A wire network of eight cells at flux 1/12 per square

· 1 2 3 3
4 5 2 3 ·
· 2 2 6 ·
7 8 2 · ·

Equal digits mark the unit squares of one cell, and thin wires follow the cells' outlines. With f = 1/12 flux quanta per square, bound the lowest eigenvalue λ of (−i d/ds − a)², where a is the vector potential along a wire and junctions are Kirchhoff. In a superconductor, λ sets the Little–Parks shift of Tc.

Bounds are rounded outwards (lower ones down, upper ones up). Percentages come from the printed bounds.

From the picture's lower left corner, the junctions are at A(2, 4), B(3, 4), C(1, 3), D(2, 3), E(1, 2), F(3, 2), G(4, 2), H(1, 1), I(3, 1), J(1, 0), K(2, 0). A ring of length P whose flux is δ from an integer costs at least (2πδ/P)². Share out each wire's kinetic energy among rings:

cells enclosed | wires | P | flux | level | share | share×level ≥
1 | AC AD CD | 4 | 1/12 | π²/576 | 3/10 | 0.0051
3 | BF BG FG | 8 | 1/4 | π²/256 | 3/10 | 0.0115
4 | CE CE′ | 4 | 1/12 | π²/576 | 7/10 | 0.0119
6 | FG FI GI | 4 | 1/12 | π²/576 | 2/5 | 0.0068
7 | HJ HJ′ | 4 | 1/12 | π²/576 | 1/2 | 0.0085
1, 5 | AC AD CE DE | 6 | 1/6 | π²/324 | 1/10 | 0.0030
2, 3 | AB AD BG DE EH FG FI HK IK | 16 | 2/3 | π²/576 | 1/10 | 0.0017
2, 8 | AB AD BF DE EH FI HJ IK JK | 12 | 1/2 | π²/144 | 1/10 | 0.0068
3, 6 | BF BG FI GI | 10 | 1/3 | π²/225 | 1/5 | 0.0087
4, 5 | CD CE′ DE | 6 | 1/6 | π²/324 | 1/10 | 0.0030
7, 8 | HJ′ HK JK | 6 | 1/6 | π²/324 | 1/2 | 0.0152
1, 2, 6 | AB AC BF CD DE EH FG GI HK IK | 16 | 7/12 | 25π²/9216 | 1/10 | 0.0026
1, 2, 8 | AB AC BF CD DE EH FI HJ IK JK | 14 | 7/12 | 25π²/7056 | 1/10 | 0.0034
1, 4, 5 | AC AD CE′ DE | 8 | 1/4 | π²/256 | 1/5 | 0.0077
2, 5, 6 | AB AD BF CD CE EH FG GI HK IK | 14 | 7/12 | 25π²/7056 | 1/10 | 0.0034
2, 5, 8 | AB AD BF CD CE EH FI HJ IK JK | 12 | 7/12 | 25π²/5184 | 1/10 | 0.0047
1, 2, 3, 6 | AB AC BG CD DE EH GI HK IK | 18 | 5/6 | π²/2916 | 1/5 | 0.0006

No wire's shares may exceed 1 in all, and each wire collects share×level from every ring through it. The phase θ is for later.

wire | cells beside it | ℓ | θ = 2πf∫x dy | share used | cost per probability
AB | 2 | 1 | 0 | 4/5 | 0.0017 + 0.0068 + 0.0026 + 0.0034 + 0.0034 + 0.0047 + 0.0006 = 0.0232
AC | 1 | 2 | −π/6 | 1 | 0.0051 + 0.0030 + 0.0026 + 0.0034 + 0.0077 + 0.0006 = 0.0224
AD | 1, 2 | 1 | −π/3 | 1 | 0.0051 + 0.0030 + 0.0017 + 0.0068 + 0.0077 + 0.0034 + 0.0047 = 0.0324
BF | 2, 3 | 2 | −π | 1 | 0.0115 + 0.0068 + 0.0087 + 0.0026 + 0.0034 + 0.0034 + 0.0047 = 0.0411
BG | 3 | 5 | −3π/2 | 4/5 | 0.0115 + 0.0017 + 0.0087 + 0.0006 = 0.0225
CD | 1, 5 | 1 | 0 | 1 | 0.0051 + 0.0030 + 0.0026 + 0.0034 + 0.0034 + 0.0047 + 0.0006 = 0.0228
CE | 4, 5 | 1 | −π/6 | 1 | 0.0119 + 0.0030 + 0.0034 + 0.0047 = 0.0230
CE′ | 4 | 3 | 0 | 1 | 0.0119 + 0.0030 + 0.0077 = 0.0226
DE | 2, 5 | 2 | −π/3 | 1 | 0.0030 + 0.0017 + 0.0068 + 0.0030 + 0.0026 + 0.0034 + 0.0077 + 0.0006 = 0.0288
EH | 2 | 1 | −π/6 | 4/5 | 0.0017 + 0.0068 + 0.0026 + 0.0034 + 0.0034 + 0.0047 + 0.0006 = 0.0232
FG | 3, 6 | 1 | 0 | 1 | 0.0115 + 0.0068 + 0.0017 + 0.0026 + 0.0034 = 0.0260
FI | 2, 6 | 1 | −π/2 | 1 | 0.0068 + 0.0017 + 0.0068 + 0.0087 + 0.0034 + 0.0047 = 0.0321
GI | 6 | 2 | −2π/3 | 1 | 0.0068 + 0.0087 + 0.0026 + 0.0034 + 0.0006 = 0.0221
HJ | 7, 8 | 1 | −π/6 | 4/5 | 0.0085 + 0.0068 + 0.0034 + 0.0047 = 0.0234
HJ′ | 7 | 3 | 0 | 1 | 0.0085 + 0.0152 = 0.0237
HK | 2, 8 | 2 | −π/3 | 1 | 0.0017 + 0.0152 + 0.0026 + 0.0034 + 0.0006 = 0.0235
IK | 2 | 2 | −π/2 | 4/5 | 0.0017 + 0.0068 + 0.0026 + 0.0034 + 0.0034 + 0.0047 + 0.0006 = 0.0232
JK | 8 | 1 | 0 | 4/5 | 0.0068 + 0.0152 + 0.0034 + 0.0047 = 0.0301

The cheapest wire bounds the whole, so λ ≥ 0.0221, set by GI. From above, London's trial state has constant modulus. If its phase winds (0, 1, 0, 0, 0, 0, 0, 0) times around the cells, its loop currents 2πj obey Kirchhoff's equations, with lengths as resistances and winding − flux as the source:

4j₁ − j₂ − j₅ = −1/12
−j₁ + 12j₂ − 2j₃ − 2j₅ − j₆ − 2j₈ = 1 − 5/12
−2j₂ + 8j₃ − j₆ = −1/4
4j₄ − j₅ = −1/12
−j₁ − 2j₂ − j₄ + 4j₅ = −1/12
−j₂ − j₃ + 4j₆ = −1/12
4j₇ − j₈ = −1/12
−2j₂ − j₇ + 4j₈ = −1/12

Thus j ≈ (−0.01364, 0.03925, −0.02355, −0.02345, −0.01048, −0.01691, −0.02254, −0.00684), and Σj×(right side) ≈ 0.03661. Times 4π², over the total length 32, this gives λ ≤ 0.04517. The windings (0, 0, 0, 0, 0, 0, 0, 0) give the next-lowest value, 0.09635.

Solving on each wire gives an exact count. The levels below k² number Σ⌊kℓ/π⌋ plus the negative pivots of the Hermitian matrix with diagonal Σ cot kℓ and off-diagonals −Σexp(iθ)/sin kℓ.

Here every kℓ is below π, so only the pivots count.

k | pivots, A to K | count
0.2074 | 11.8, 5.61, 12.5, 6.07, 5.42, 10.2, 4.92, 8.61, 2.68, 5.93, 0.00097 | 0
0.2075 | 11.8, 5.61, 12.5, 6.07, 5.41, 10.2, 4.92, 8.60, 2.67, 5.93, −0.0048 | 1

The count gives 0.043014 ≤ λ ≤ 0.043057. The rings reach 51% of that upper bound, and London's exceeds it by 4.9%.

The three methods at this and other fields:

flux f | rings' bound, best shares | λ | London's bound | windings
1/12 | 0.0237 | 0.043014 to 0.043057 | 0.0452 | (0, 1, 0, 0, 0, 0, 0, 0)
1/6 | 0.0469 | 0.100 to 0.101 | 0.105 | (0, 1, 1, 0, 0, 0, 0, 0)
1/4 | 0.0385 | 0.105 to 0.106 | 0.176 | (0, 2, 1, 0, 0, 0, 0, 0)
1/3 | 0.0244 | 0.115 to 0.116 | 0.293 | (0, 2, 1, 0, 1, 0, 0, 0)
5/12 | 0.0368 | 0.161 to 0.162 | 0.361 | (0, 2, 1, 0, 1, 0, 0, 1)
1/2 | 0.0593 | 0.189 to 0.190 | 0.409 | (0, 2, 1, 0, 1, 1, 0, 1)